A bound from hypervirial identities for a quartic-plus-sextic potential in three dimensions

(a) A particle in three dimensions has H = −∇² + V with V = 2r⁶ − r⁴/4 (ħ²/2m = 1). E₀ is its lowest energy with angular momentum ℓ = 3. Bound E₀ from below using only the relations between the moments of an eigenstate.
(b) As in (a), with V = 2r⁶ − 2r⁴.
(c) As in (a), with V = 2r⁶ − 4r⁴.

Bounds are rounded outwards (lower ones down, upper ones up). Gaps and percentages come from the rounded numbers as printed.

(a) Writing ψ = r³Yf(r), with Y a spherical harmonic, makes f a radial function in 9 dimensions, with ∇²f = f″ + 8f′/r and weight r⁸.

In an eigenstate the commutator of H with rⁿ⁺¹ d/dr averages to zero. Eliminating f′² by the equation of motion leaves E⟨rⁿ⟩ = ⟨rⁿV + rⁿ⁺¹V′/(2n + 2)⟩ − (n(n − 7)(n + 7)/(4(n + 1)))⟨rⁿ⁻²⟩. A combination of these reads E⟨w⟩ = ⟨wU⟩, and if its weight w(r) is positive then E ≥ inf U.

Here
  n = 2: E⟨r²⟩ = ⟨4r⁸ − 5r⁶/12 + 15/2⟩
The weight w = r² gives wU = 4r⁸ − 5r⁶/12 + 15/2, and
  r²(U − 37/4) = 4r⁸ − 5r⁶/12 − 37r²/4 + 15/2 = (r² − 1)²(4r⁴ + 23r²/4 + 15/2) + 11r⁶/6 ≥ 0
so E₀ ≥ 37/4 = 9.25.

Upper bound. The mean energy of any trial state is at least E₀. The state f = e^(−ar²/2) has ⟨rⁿ⁺²⟩/⟨rⁿ⟩ = (n + 9)/(2a), and kinetic energy 9a/2. So ⟨H⟩ = 9a/2 + 1287/(4a³) − 99/(16a²), which has a minimum near a = 3.78, and a = 4 gives E₀ ≤ 18 + 1287/256 − 99/256 = 1449/64 < 22.65.

A more flexible state does better. Take f = (1 + 10r²/3)φ with φ = e^(−5r²/2), so that f′/φ = 5r/3 − 50r³/3. Averaging over the normalized φ², ⟨rⁿ⁺²⟩/⟨rⁿ⟩ = (n + 9)/10, so ⟨r²⟩ = 9/10, ⟨r⁴⟩ = 99/100, ⟨r⁶⟩ = 1287/1000, ⟨r⁸⟩ = 3861/2000 and ⟨r¹⁰⟩ = 65637/20000. Then
  norm = ⟨100r⁴/9 + 20r²/3 + 1⟩ = 11 + 6 + 1 = 18
  kinetic = ⟨2500r⁶/9 − 500r⁴/9 + 25r²/9⟩ = 715/2 − 55 + 5/2 = 305
  potential = ⟨200r¹⁰/9 + 95r⁸/9 + r⁶/3 − r⁴/4⟩ = 7293/100 + 8151/400 + 429/1000 − 99/400 = 93489/1000
and E₀ ≤ (305 + 93489/1000)/18 < 22.14.

So 9.25 ≤ E₀ ≤ 22.14, a gap of 59% of the height above the bottom of the well (22.0). Numerically (uncertified) E₀ ≈ 22.037. On the same scale the lower bound misses it by 58%, and the upper bounds 22.65 and 22.14 by 2.8% and 0.47%.

(b) Here
  n = 2: E⟨r²⟩ = ⟨4r⁸ − 10r⁶/3 + 15/2⟩
The weight w = r² gives wU = 4r⁸ − 10r⁶/3 + 15/2, and
  r²(U − 121/15) = 4r⁸ − 10r⁶/3 − 121r²/15 + 15/2 = 4(r⁴ − 5r²/12 − 2/3)² + (167/36)(r² − 926/835)² + 143/8350 ≥ 0
so E₀ ≥ 121/15 > 8.06.

Upper bound. The state f = e^(−ar²/2) has ⟨rⁿ⁺²⟩/⟨rⁿ⟩ = (n + 9)/(2a), and kinetic energy 9a/2. So ⟨H⟩ = 9a/2 + 1287/(4a³) − 99/(2a²), which has a minimum near a = 3.43, and a = 7/2 gives E₀ ≤ 63/4 + 2574/343 − 198/49 = 26361/1372 < 19.22.

A more flexible state does better. Take f = (1 + 6r²)φ with φ = e^(−9r²/4), so that f′/φ = 15r/2 − 27r³. Averaging over the normalized φ², ⟨rⁿ⁺²⟩/⟨rⁿ⟩ = (n + 9)/9, so ⟨r²⟩ = 1, ⟨r⁴⟩ = 11/9, ⟨r⁶⟩ = 143/81, ⟨r⁸⟩ = 715/243 and ⟨r¹⁰⟩ = 12155/2187. Then
  norm = ⟨36r⁴ + 12r² + 1⟩ = 44 + 12 + 1 = 57
  kinetic = ⟨729r⁶ − 405r⁴ + 225r²/4⟩ = 1287 − 495 + 225/4 = 3393/4
  potential = ⟨72r¹⁰ − 48r⁸ − 22r⁶ − 2r⁴⟩ = 97240/243 − 11440/81 − 3146/81 − 22/9 = 52888/243
and E₀ ≤ (3393/4 + 52888/243)/57 = 54529/2916 < 18.70.

So 8.06 ≤ E₀ ≤ 18.70, a gap of 56% of the height above the bottom of the well (18.9). Numerically (uncertified) E₀ ≈ 18.554. On the same scale the lower bound misses it by 56%, and the upper bounds 19.22 and 18.70 by 3.5% and 0.77%.

(c) Here
  n = 2: E⟨r²⟩ = ⟨4r⁸ − 20r⁶/3 + 15/2⟩
The weight w = r² gives wU = 4r⁸ − 20r⁶/3 + 15/2, and
  r²(U − 16/5) = 4r⁸ − 20r⁶/3 − 16r²/5 + 15/2 = r²(r² − 4/3)²(4r² + 4) + (32/9)(r² − 29/20)² + 11/450 ≥ 0
so E₀ ≥ 16/5 = 3.2.

Upper bound. Take f = φ = r² e^(−2r²), so that f′/φ = 2/r − 4r. Averaging over the normalized φ², ⟨rⁿ⁺²⟩/⟨rⁿ⟩ = (n + 13)/8, so ⟨1/r²⟩ = 8/11, ⟨r²⟩ = 13/8, ⟨r⁴⟩ = 195/64 and ⟨r⁶⟩ = 3315/512. Then
  kinetic = ⟨16r² − 16 + 4/r²⟩ = 26 − 16 + 32/11 = 142/11
  potential = ⟨2r⁶ − 4r⁴⟩ = 3315/256 − 195/16 = 195/256
and E₀ ≤ 142/11 + 195/256 = 38497/2816 < 13.68.

So 3.20 ≤ E₀ ≤ 13.68, a gap of 66% of the height above the bottom of the well (15.8). Numerically (uncertified) E₀ ≈ 13.399. On the same scale the lower bound misses it by 65%, and the upper by 1.8%.